A spin-8 Bose gas with collision energies 5, 4, 2, 3, 6, 0, 6, 7, 7: bounds for all particle numbers

N bosons of spin f = 8 share one spatial mode, so each has 17 states. With n_F the number of pairs of total spin F = 0, 2, 4, 6, 8, 10, 12, 14, 16,
H = 5 n₀ + 4 n₂ + 2 n₄ + 3 n₆ + 6 n₈ + 6 n₁₂ + 7 n₁₄ + 7 n₁₆.
Bound the ground-state energy E_N for every N, and the energy per pair e = lim 2E_N/N².

Bounds are rounded outwards (lower ones down, upper ones up), and the certificate's constant and x_F terms down. Gaps and percentages come from the printed numbers, and pair fractions are rounded to sum to 1.

The energy per pair is linear in the fractions x_F of pairs with each F, and any condensate bounds it from above. In one Zeeman state the x_F are squared Clebsch–Gordan coefficients, and the energies are about 7 for |8⟩, 7 for |7⟩, 6.651 for |6⟩, 4.884 for |5⟩, 5.612 for |4⟩, 5.199 for |3⟩, 4.910 for |2⟩, 5.020 for |1⟩ and 5.089 for |0⟩. The lowest has x = (0, 0, 0, 0, 0, 286/1035, 364/2001, 91/465, 2800/8091). Among all superpositions of two Zeeman states, the following have the two lowest interior minima. The state √p |7⟩ + √(1 − p) |−5⟩ has at most 7 p² + 4.8838 (1 − p)² + 5.4198 p(1 − p), which is at most 4.153 at p = 0.336. The state √p |6⟩ + √(1 − p) |−5⟩ has at most (1736/261) p² + 4.8838 (1 − p)² + 6.0545 p(1 − p), which is at most 4.255 at p = 0.339. Varying all 17 amplitudes gives e ≤ 4.047, with x ≈ (0, 0.0005, 0.1631, 0.0062, 0.0876, 0.2825, 0.0469, 0.2683, 0.1449).

For k = 1, …, 16, the rank-k multipole's square, N + 2 Σ R_k(F) n_F with the 6j symbol R_k(F) = 17{8 8 F; 8 8 k}, isn't negative. So G_k = Σ R_k(F) x_F ≥ −1/(N − 1), which tends to 0. Minimizing over the x_F under such conditions bounds e from below. Start from e ≥ 0 at x₁₀ = 1, and each time impose the violated one that gains most. Only the closest runners-up are named, and bounds come from the unrounded minima.
1. G₉ = (−17480 x₀ + 5175 x₂ + 690 x₄ − 3915 x₆ + 5084 x₈ − 5309 x₁₀ + 5110 x₁₂ + 2761 x₁₄ + 64 x₁₆)/17480 is −0.304 there. Imposing G₉ ≥ 0 gives e ≥ 1.769, at x₄ ≈ 0.885 and x₁₀ ≈ 0.115. In its place, G₁ (which was −0.24) would give 1.469, G₅ (which was −0.33) would give 1.081 and G₂ (which was −0.42) would give 0.819.
2. G₁ = (−72 x₀ − 69 x₂ − 62 x₄ − 51 x₆ − 36 x₈ − 17 x₁₀ + 6 x₁₂ + 33 x₁₄ + 64 x₁₆)/72 is −0.789 there. Imposing G₁ ≥ 0 gives e ≥ 3.355, at x₁₀ ≈ 0.454, x₁₂ ≈ 0.470 and x₁₆ ≈ 0.076. In its place, G₈ (which was −0.24) would give 2.326, G₁₄ (which was −0.24) would give 2.282 and G₃ (which was −0.22) would give 2.247.
3. G₂ = (2280 x₀ + 1999 x₂ + 1390 x₄ + 565 x₆ − 300 x₈ − 965 x₁₀ − 1126 x₁₂ − 415 x₁₄ + 1600 x₁₆)/2280 is −0.371 there. Imposing G₂ ≥ 0 gives e ≥ 3.666, at x₂ ≈ 0.141, x₁₀ ≈ 0.380, x₁₂ ≈ 0.250 and x₁₆ ≈ 0.229. In its place, G₆ (which was −0.14) would give 3.578.
4. G₆ = (136344 x₀ + 33787 x₂ − 57638 x₄ − 14231 x₆ + 48156 x₈ − 12701 x₁₀ − 29146 x₁₂ + 47489 x₁₄ + 10816 x₁₆)/136344 is −0.0357 there. Imposing G₆ ≥ 0 gives e ≥ 3.719, at x₂ ≈ 0.1475, x₁₀ ≈ 0.3768, x₁₂ ≈ 0.2003, x₁₄ ≈ 0.0726 and x₁₆ ≈ 0.2028. In its place, G₅ (which was −0.093) would give 3.679.
5. G₅ = (−65208 x₀ − 28457 x₂ + 18326 x₄ + 24409 x₆ − 8844 x₈ − 21593 x₁₀ + 14586 x₁₂ + 5577 x₁₄ + 10816 x₁₆)/65208 is −0.104 there. Imposing G₅ ≥ 0 gives e ≥ 3.897, at x₂ ≈ 0.0355, x₄ ≈ 0.1692, x₁₀ ≈ 0.2942, x₁₂ ≈ 0.0907, x₁₄ ≈ 0.2862 and x₁₆ ≈ 0.1242. In its place, G₁₀ (which was −0.035) would give 3.807.
6. G₁₄ ≈ x₀ − 0.182 x₂ − 0.2851 x₄ + 0.3483 x₆ + 0.2886 x₈ + 0.0667 x₁₀ + 0.0055 x₁₂ + 0.0001 x₁₄ + 5×10⁻⁷ x₁₆ is −0.0345 there. Imposing G₁₄ ≥ 0 gives e ≥ 3.961, at x₂ ≈ 0.0004, x₄ ≈ 0.1586, x₈ ≈ 0.0869, x₁₀ ≈ 0.2955, x₁₂ ≈ 0.0891, x₁₄ ≈ 0.1990 and x₁₆ ≈ 0.1705. In its place, G₃ (which was −0.067) would give 3.929.
All 16 now hold. As Σ x_F = 1,
5 x₀ + 4 x₂ + 2 x₄ + 3 x₆ + 6 x₈ + 6 x₁₂ + 7 x₁₄ + 7 x₁₆ ≥ 3.961 + 7.511 G₉ + 2.162 G₁ + 0.7493 G₂ + 2.3 G₆ + 2.299 G₅ + 1.848 G₁₄ + 8.1137 x₀ + 0.8028 x₆,
so for every N, 3.961 N(N − 1) − 16.8693 N ≤ 2E_N ≤ 4.047 N(N − 1). This certificate is rounded.

Unrounded, the best condensate has, for k ≤ 8, G₁ ≈ 0, G₂ ≈ 0, G₃ ≈ 0.022, G₄ ≈ 0.013, G₅ ≈ 0, G₆ ≈ 0.030, G₇ ≈ 0.24, G₈ ≈ 0.032. With its energy rounded up to 4.047, the excess of 0.086 over 3.961 comes from the certificate's terms (multiplier times value in the unrounded state), led by 2.3·0.0301 for G₆ (81%), 7.511·0.00149 for G₉ (13%) and 0.8028·0.00619 for x₆ (6%).

Any q of the bosons have at least the q-particle ground energy, so that energy per pair also bounds e. It can be taken for the plain H, or after subtracting the best multiples of the G_k.
q | levels | e ≥, plain | e ≥, with G_k | gap | time
2 | 9 | 0.000 | 3.961 | 8.8% | 3 ms
3 | 41 | 1.359 | 3.961 | 8.8% | 0.3 s
4 | 177 | 2.180 | 3.961 | 8.8% | 2 s
Gaps are shares of 256/51 − 4.047, the gain over the mean pair energy. So 3.961 ≤ e ≤ 4.047. With the energy capped at that upper bound, the linear program proves that the optimal condensate has x₀ ≤ 0.011 and a spin per boson, √(72 G₁), of at most 1.70.

At finite N, the bounds on E_N are:
N | ≥ (same certificate) | ≥ (linear program at this N) | ≤ (diagonalization) | ≤ (condensate)
4 | −10.0 | 1.0 | 13.1 | 24.3
5 | −2.6 | 5.7 | 26.1 | 40.5
6 | 8.8 | 17.9 | 42.7 | 60.8
8 | 43.4 | 53.3 | 89.4 | 113.4